Order of two Bloch levels at K in a hexagonal lattice with space group P6₃mc

A particle in the infinite continuum has H = −∇² + V, with

V = −0.1 C₁ + 0.1 C₂ + 0.1 C₃
C₁ = cos x + cos y + cos(x − y)
C₂ = [sin x − sin y − sin(x − y)] cos z
C₃ = sin 2z

The coordinates are the phases bᵢ·r of the cell's reciprocal basis, so ∇² = ∂x² + ∂x∂y + ∂y² + 0.5∂z², with energies in units of ħ²b₁²/2m. Reciprocal vectors G = (h, j, l) have integer entries, and |G|² = h² + hj + j² + 0.5l².

At Bloch vectors ±k, with k = (1/3, 1/3, 0), sector A is even under (x, y, z) → (−x, −x + y, z + π) and (−y, −x, z). Sector B is odd under (−x, −x + y, z + π) and (x, x − y, z). Bound their lowest levels, E_A and E_B, and Δ = E_B − E_A.

Bounds are rounded outwards (lower ones down, upper ones up). Percentages and bounds on Δ come from the printed numbers.

Term by term V ≥ −(0.1×3 + 0.1×3 + 0.1×1) = −0.7, and subdividing the cell proves V ≥ v = −0.401.

Sector A has symmetrized waves of kinetic energy 1/3, 4/3, 7/3, …, of which eight are needed.

function | kinetic energy t | mean square
f₁ = cos(2x/3 − y/3) + cos(x/3 − 2y/3) + cos(x/3 + y/3) | 1/3 | 3/2
f₂ = cos(4x/3 − 2y/3) + cos(2x/3 − 4y/3) + cos(2x/3 + 2y/3) | 4/3 | 3/2
f₃ = cos(5x/3 − 4y/3) + cos(5x/3 − y/3) + cos(4x/3 − 5y/3) + cos(4x/3 + y/3) + cos(x/3 − 5y/3) + cos(x/3 + 4y/3) | 7/3 | 3
f₄ = [cos(2x/3 − y/3) + cos(x/3 − 2y/3) + cos(x/3 + y/3)] sin 2z | 7/3 | 3/4
f₅ = [sin(5x/3 − 4y/3) − sin(5x/3 − y/3) + sin(4x/3 − 5y/3) − sin(4x/3 + y/3) − sin(x/3 − 5y/3) + sin(x/3 + 4y/3)] cos z | 17/6 | 3/2
f₆ = [cos(4x/3 − 2y/3) + cos(2x/3 − 4y/3) + cos(2x/3 + 2y/3)] sin 2z | 10/3 | 3/4
f₇ = cos(7x/3 − 5y/3) + cos(7x/3 − 2y/3) + cos(5x/3 − 7y/3) + cos(5x/3 + 2y/3) + cos(2x/3 − 7y/3) + cos(2x/3 + 5y/3) | 13/3 | 3
f₈ = [sin(7x/3 − 5y/3) − sin(7x/3 − 2y/3) + sin(5x/3 − 7y/3) − sin(5x/3 + 2y/3) − sin(2x/3 − 7y/3) + sin(2x/3 + 5y/3)] cos z | 29/6 | 3/2

C₁f₁ = f₁ + f₂ + (1/2) f₃
C₂f₁ = −(1/2) f₅
C₃f₁ = f₄
Vf₁ = −0.1 f₁ − 0.1 f₂ − 0.05 f₃ + 0.1 f₄ − 0.05 f₅
C₁f₂ = f₁ + (1/2) f₃ + (1/2) f₇
C₂f₂ = (1/2) f₅ − (1/2) f₈
C₃f₂ = f₆
Vf₂ = −0.1 f₁ − 0.05 f₃ + 0.05 f₅ + 0.1 f₆ − 0.05 f₇ − 0.05 f₈

So f₁ has energy θ = 1/3 − 0.1 = 7/30, and squared couplings (after normalization) w₂ = 0.1² = 0.01, w₃ = 0.05²×2 = 0.005, w₄ = 0.1²/2 = 0.005 and w₅ = 0.05² = 0.0025. Orthogonal to f₁ and f₂, H ≥ t + v ≥ 7/3 − 0.401 = 5797/3000. So E = 0.217 is a lower bound if the Schur complement of H − E on f₁ and f₂ is nonnegative. Each other function lowers that by at most the product of its couplings over t + v − E, which leaves 3/2 × [[a, b], [b, c]], with
a = 49/3000 − 0.01/(2573/1500) − 0.0025/(3323/1500) ≥ 0.00937
c = 3349/3000 − 0.005/(2573/1500) − 0.0025/(3323/1500) − 0.005/(4073/1500) − 0.005/(5573/1500) − 0.0025/(6323/1500) ≥ 1.1085
|b| = |−0.1 − 0.005/(2573/1500) + 0.0025/(3323/1500)| ≤ 0.10179
As a > 0 and ac ≥ b², E_A ≥ 0.217. From above, f₁ + u f₂ has energy (7/30 − 0.2 u + (4/3) u²)/(1 + u²), and u = 0.09 gives E_A ≤ 0.2244.

Sector B starts at t = 1/3, 5/6, 5/6, …, of which 18 are needed.

function | t | mean square
g₁ = cos(2x/3 − y/3) − cos(x/3 + y/3) | 1/3 | 1
g₂ = sin(2x/3 − y/3) cos z − sin(x/3 + y/3) cos z | 5/6 | 1/2
g₃ = sin(x/3 − 2y/3) sin z | 5/6 | 1/4
g₄ = sin(x/3 − 2y/3) cos z | 5/6 | 1/4
g₅ = cos(4x/3 − 2y/3) − cos(2x/3 + 2y/3) | 4/3 | 1
g₆ = sin(4x/3 − 2y/3) cos z − sin(2x/3 + 2y/3) cos z | 11/6 | 1/2
g₇ = sin(2x/3 − 4y/3) cos z | 11/6 | 1/4
g₈ = cos(5x/3 − y/3) − cos(4x/3 + y/3) | 7/3 | 1
g₉ = cos(5x/3 − 4y/3) − cos(x/3 + 4y/3) | 7/3 | 1
g₁₀ = cos(4x/3 − 5y/3) − cos(x/3 − 5y/3) | 7/3 | 1
g₁₁ = cos(2x/3 − y/3) cos 2z − cos(x/3 + y/3) cos 2z | 7/3 | 1/2
g₁₂ = cos(2x/3 − y/3) sin 2z − cos(x/3 + y/3) sin 2z | 7/3 | 1/2
g₁₃ = sin(5x/3 − y/3) cos z − sin(4x/3 + y/3) cos z | 17/6 | 1/2
g₁₄ = sin(5x/3 − 4y/3) cos z − sin(x/3 + 4y/3) cos z | 17/6 | 1/2
g₁₅ = sin(4x/3 − 5y/3) cos z + sin(x/3 − 5y/3) cos z | 17/6 | 1/2
g₁₆ = cos(4x/3 − 2y/3) cos 2z − cos(2x/3 + 2y/3) cos 2z | 10/3 | 1/2
g₁₇ = cos(4x/3 − 5y/3) cos 2z − cos(x/3 − 5y/3) cos 2z | 13/3 | 1/2
g₁₈ = sin(x/3 − 2y/3) sin 3z | 29/6 | 1/4

C₁g₁ = −(1/2) g₁ − (1/2) g₅ + (1/2) g₈ + (1/2) g₉
C₂g₁ = −(1/2) g₂ − g₄ + (1/2) g₆ + g₇ + (1/2) g₁₃ − (1/2) g₁₄
C₃g₁ = g₁₂
Vg₁ = 0.05 g₁ − 0.05 g₂ − 0.1 g₄ + 0.05 g₅ + 0.05 g₆ + 0.1 g₇ − 0.05 g₈ − 0.05 g₉ + 0.1 g₁₂ + 0.05 g₁₃ − 0.05 g₁₄
C₁g₄ = −(1/2) g₂ + (1/2) g₆ + (1/2) g₁₅
C₂g₄ = −(1/4) g₁ − (1/4) g₅ + (1/4) g₁₀ − (1/4) g₁₁ − (1/4) g₁₆ + (1/4) g₁₇
C₃g₄ = (1/2) g₃ + (1/2) g₁₈
Vg₄ = −0.025 g₁ + 0.05 g₂ + 0.05 g₃ − 0.025 g₅ − 0.05 g₆ + 0.025 g₁₀ − 0.025 g₁₁ − 0.05 g₁₅ − 0.025 g₁₆ + 0.025 g₁₇ + 0.05 g₁₈

Here θ = 1/3 + 0.05 = 23/60, and w₂ = 0.05²/2 = 0.00125, w₄ = 0.1²/4 = 0.0025, w₅ = 0.05² = 0.0025, w₆ = 0.05²/2 = 0.00125, w₇ = 0.1²/4 = 0.0025, w₈ = 0.05² = 0.0025, w₉ = 0.05² = 0.0025, w₁₂ = 0.1²/2 = 0.005, w₁₃ = 0.05²/2 = 0.00125 and w₁₄ = 0.05²/2 = 0.00125. Keeping g₁ and g₄, with E = 0.352 below 5/6 − 0.401:
a = 47/1500 − 0.00125/(241/3000) − 0.0025/(1741/3000) − 0.00375/(3241/3000) − 0.01/(4741/3000) − 0.0025/(6241/3000) ≥ 0.00046
c = 361/3000 − 0.001875/(241/3000) − 0.000625/(1741/3000) − 0.00125/(3241/3000) − 0.0009375/(4741/3000) − 0.00125/(6241/3000) − 0.0003125/(7741/3000) − 0.0003125/(10741/3000) − 0.000625/(12241/3000) ≥ 0.0932
|b| = |−0.025 + 0.00125/(241/3000) + 0.00125/(1741/3000) + 0.00125/(3241/3000)| ≤ 0.00613
As a > 0 and ac ≥ b², E_B ≥ 0.352. From above, g₁ + u g₄ has energy (23/60 − 0.05 u + (5/24) u²)/(1 + 0.25 u²), and u = 0.22 gives E_B ≤ 0.3779.

So far 0.1276 ≤ Δ ≤ 0.1609, which already puts A lower. Now let P project on a sector's n functions of least kinetic energy, listed above or not. Ritz's upper bound ignores the rest. Schur's lower bound keeps the couplings to them, but lowers V to −0.401 among them. Aronszajn's lowers W = V + 0.401 ≥ 0 to WP(PWP)⁻¹PW, and also bounds the second level, which Temple's inequality needs.

sector | n | Ritz (upper) | Schur | Aronszajn | Temple | (upper − best lower)/splitting | time
A | 1 | 0.234 | 0.212 | 0.213 | 0.203 | 14% | 4 ms
A | 5 | 0.21900 | 0.21805 | 0.21806 | 0.21706 | 0.64% | 4 ms
A | 12 | 0.2182134 | 0.2182048 | 0.2182048 | 0.2181758 | 0.0058% | 5 ms
A | 29 | 0.21820551 | 0.21820549 | 0.21820549 | 0.21820541 | 1.4×10⁻⁵% | 6 ms
B | 1 | 0.384 | 0.331 | 0.335 | −0.076 | 33% | 4 ms
B | 5 | 0.376 | 0.362 | 0.362 | 0.316 | 9.5% | 3 ms
B | 15 | 0.3669 | 0.3657 | 0.3657 | 0.3591 | 0.81% | 5 ms
B | 42 | 0.3659208 | 0.3659132 | 0.3659133 | 0.3657896 | 0.0051% | 9 ms
B | 93 | 0.36591386 | 0.36591384 | 0.36591384 | 0.36591353 | 1.4×10⁻⁵% | 18 ms

Hence 0.14770833 ≤ Δ ≤ 0.14770837, and A is lower. Among all the levels at this k (uncertified), E_A is band 1 and E_B is shared by bands 2 and 3.

First-order perturbation theory gives Δ = 0.15. Second order gives 7/30 − 0.01/1 − 0.01/2 − 0.0025/2.5 ≈ 0.21733 for A, which is provably too low, by about 0.59% of |Δ|. For B it gives 23/60 − 0.00375/0.5 − 0.0025/1 − 0.00375/1.5 − 0.01/2 − 0.0025/2.5 ≈ 0.36483, which is provably too low, by about 0.73% of |Δ|.

Against E_B ≈ 0.365914, at n = 15 the Ritz value, 0.366805, is 0.000891 too high and the Schur bound, 0.365730, is 0.000184 too low. The omitted part of the state has mean kinetic energy 2.9 and mean potential 0.03 (uncertified), where the bound assumes −0.401. Giving every omitted function the least of their kinetic energies, 17/6, makes the Schur bound 0.365687, which multiplies its error by 1.2. Using the floor −0.7 instead makes the Schur bound 0.365553, which multiplies its error by 2.0.